Bound states of a network with five attractive vertices and four leads

The wires are AB, AD, DF, FG, HI of length 1; BC, BD, BE, EH, GJ, IK of length 2. Half-infinite leads start at B, D, H and K. A continuous ψ has the energy ∫ψ′² + Σαψ(vertex)², with α = −1 at B, F, H, I and J; α = 0 at C and D; α = 2 at A, E, G and K. Count the levels λ = −κ² below the continuum, and bound them.

Bounds on λ and κ are rounded outwards (lower ones down, upper ones up), and for the supersolution κ coth κℓ is rounded down and κ/sinh κℓ up. Percentages and factors come from the printed bounds, and are rounded up.

For given vertex values, named after the vertices, the least energy is approached with ψ linear on the wires and nearly constant on the leads:

4A² + 3B²/2 + C²/2 + 5D²/2 + 3E² + F² + 7G²/2 + H²/2 + I²/2 − J²/2 + 5K²/2 − 2AB − 2AD − BC − BD − BE − 2DF − EH − 2FG − GJ − 2HI − IK
= (1/2)(C − B)² − (1/2)(J + G)² + 4(G − F/4)² + (3/4)(F − 4D/3)² + (5/2)(K − I/5)² + (2/5)(I − 5H/2)² − 2(H + E/4)² + (25/8)(E − 4B/25)² + 4(A − B/4 − D/4)² + (67/100)(B − 75D/67)² + (31/402)D².

With two negative squares, there are exactly two negative levels.

Cutting every wire at its midpoint lowers all levels, and forcing ψ = 0 at a vertex's neighbours raises the lowest. Either way, each attractive vertex is left at the centre of a star, whose κ solves one equation.

vertex | cut star | pinned star
B | κ[1 + tanh(κ/2) + 3 tanh(κ)] = 1, κ ≤ 0.419 | unbound: Σ1/ℓ = 5/2 ≥ 1
F | κ[2 tanh(κ/2)] = 1, κ ≤ 1.044 | unbound: Σ1/ℓ = 2 ≥ 1
H | κ[1 + tanh(κ/2) + tanh(κ)] = 1, κ ≤ 0.562 | unbound: Σ1/ℓ = 3/2 ≥ 1
I | κ[tanh(κ/2) + tanh(κ)] = 1, κ ≤ 0.888 | unbound: Σ1/ℓ = 3/2 ≥ 1
J | κ[tanh(κ)] = 1, κ ≤ 1.2 | κ[coth(2κ)] = 1, κ ≥ 0.957

So −1.44 ≤ λ₁ ≤ −0.915.

For given vertex values, the least energy plus κ²∫ψ² is a quadratic form. Its matrix Q has the diagonal α + κ×(leads) + Σκ coth κℓ and the off-diagonals −κ/sinh κℓ. At κ = 0.99, (κ coth κℓ, κ/sinh κℓ) is (1.307, 0.854) for ℓ = 1; (1.028, 0.279) for ℓ = 2. Rounded down and applied to (1, 1, 1, 1, 1, 2, 2, 1, 1, 20, 1), Q gives

A: 4.614×1 − 0.854×(1 + 1) = 2.906
B: 4.381×1 − 0.854×1 − 0.279×(1 + 1 + 1) = 2.69
C: 1.028×1 − 0.279×1 = 0.749
D: 4.632×1 − 0.854×(1 + 2) − 0.279×1 = 1.791
E: 4.056×1 − 0.279×(1 + 1) = 3.498
F: 1.614×2 − 0.854×(1 + 2) = 0.666
G: 4.335×2 − 0.854×2 − 0.279×20 = 1.382
H: 2.325×1 − 0.279×1 − 0.854×1 = 1.192
I: 1.335×1 − 0.854×1 − 0.279×1 = 0.202
J: 0.028×20 − 0.279×2 = 0.002
K: 4.018×1 − 0.279×1 = 3.739

Such a positive vector with no negative row (a supersolution) makes Q positive semidefinite, so λ₁ ≥ −0.9801. In general Q has one negative pivot for each level below −κ². Take the pivots from A to K.

At κ = 0.982 they are 4.61, 4.19, 1.00, 4.40, 4.02, 1.44, 3.82, 2.29, 1.00, 0.00073, 3.92, and at 0.981 the negative one is J's −0.00021, so −0.9644 ≤ λ₁ ≤ −0.9623.
At κ = 0.539 they are 4.19, 2.46, 0.610, 3.01, 3.28, 0.888, 2.75, 1.26, 0.055, −0.382, 0.093, and at 0.538 the negative ones are J's −0.38 and K's −0.056, so −0.2906 ≤ λ₂ ≤ −0.2894.

Against those upper bounds, κ² of the deepest cut stars overstates the binding energies by at most 50% and a factor of 3.8, and the supersolution, with κ set just above the numerical ground state's, overstates the first by at most 1.9%.